Two fermions and an impurity in a one-dimensional trap

Two identical fermions A of mass 1 and an atom B of mass 4 move on a continuous line, each in a harmonic trap with ħ = ω = 1. Pairs repel by gδ(x − x′), with g(AB) = 0.5. E is the second level of even parity of the internal motion, without the centre of mass's ½.

Bounds are rounded outwards (lower ones down, upper ones up). Gaps come from the printed numbers.

In mass-scaled coordinates this is a plane oscillator, where a pair of reduced mass μ makes a δ line of strength γ = g√μ: 0.5√(4/5) = 0.44721 for AB. Each ordering fills a wedge of angle φ, with cos²φ = (1/2) × (4/5)/1² = 2/5 (50.768°) for AAB and cos²φ = (4/5) × (4/5)/4² = 1/25 (78.463°) for ABA. Free levels are 3, 5, 5, 7, 7, 7, 9, 9, …, and hard cores on all three pairs give 1 + 360°/78.463° in ABA, so 5 ≤ E ≤ 5.589.

In the free states with (3, 1) and (1, 3) quanta along and across AA, √π V = 2 × 0.44721 × [[39/125, 36/125], [36/125, 54/125]] ≈ [[0.279, 0.258], [0.258, 0.386]], with eigenvalues 0.069 and 0.596, so first order estimates 5 + 0.069/√π = 5.039.

Weinstein weakens each line by letting it act on only n Hermite modes. With G their free resolvent, each negative eigenvalue of 1/γ + G(ε) is a level lifted above ε. One mode for each line lifts this level by less than 0.01.

Rayleigh–Ritz with polynomials in each wedge's polar coordinates gives upper bounds. Gaps are relative to the shift from 5, about 0.0396.
n | trial functions | lower | upper | gap | time
1 | hard cores | 5.00 | 5.59 | 1490% | 40 ms
2 | hard cores | 5.02 | 5.59 | 1439% | 50 ms
4 | 36 | 5.039605 | 5.039661 | 0.14% | 50 ms
8 | 78 | 5.03960638 | 5.03960642 | 0.00010% | 60 ms
So 5.03960638 ≤ E ≤ 5.03960642.

The same methods enclose the other low levels of this symmetry.
level | free | bounds (lower at n = 8) | all cores hard
lowest | 3 | [3.317524, 3.317525] | 1 + 180°/50.768° ≈ 4.546 in AAB
third | 5 | [5.293123, 5.293125] | 3 + 180°/50.768° ≈ 6.546 in AAB
fourth | 7 | [7.034056, 7.034057] | 3 + 360°/78.463° ≈ 7.588 in ABA
fifth | 7 | [7.146070, 7.146071] | 1 + 360°/50.768° ≈ 8.091 in AAB
sixth | 7 | [7.277511, 7.277513] | 5 + 180°/50.768° ≈ 8.546 in AAB

Scaling all couplings:
g(AB) | lower at n = 16 | upper
0.05 | 5.0039320 | 5.0039321
0.25 | 5.0197449 | 5.0197450
1 | 5.0790432 | 5.0790433
5 | 5.3079219 | 5.3079220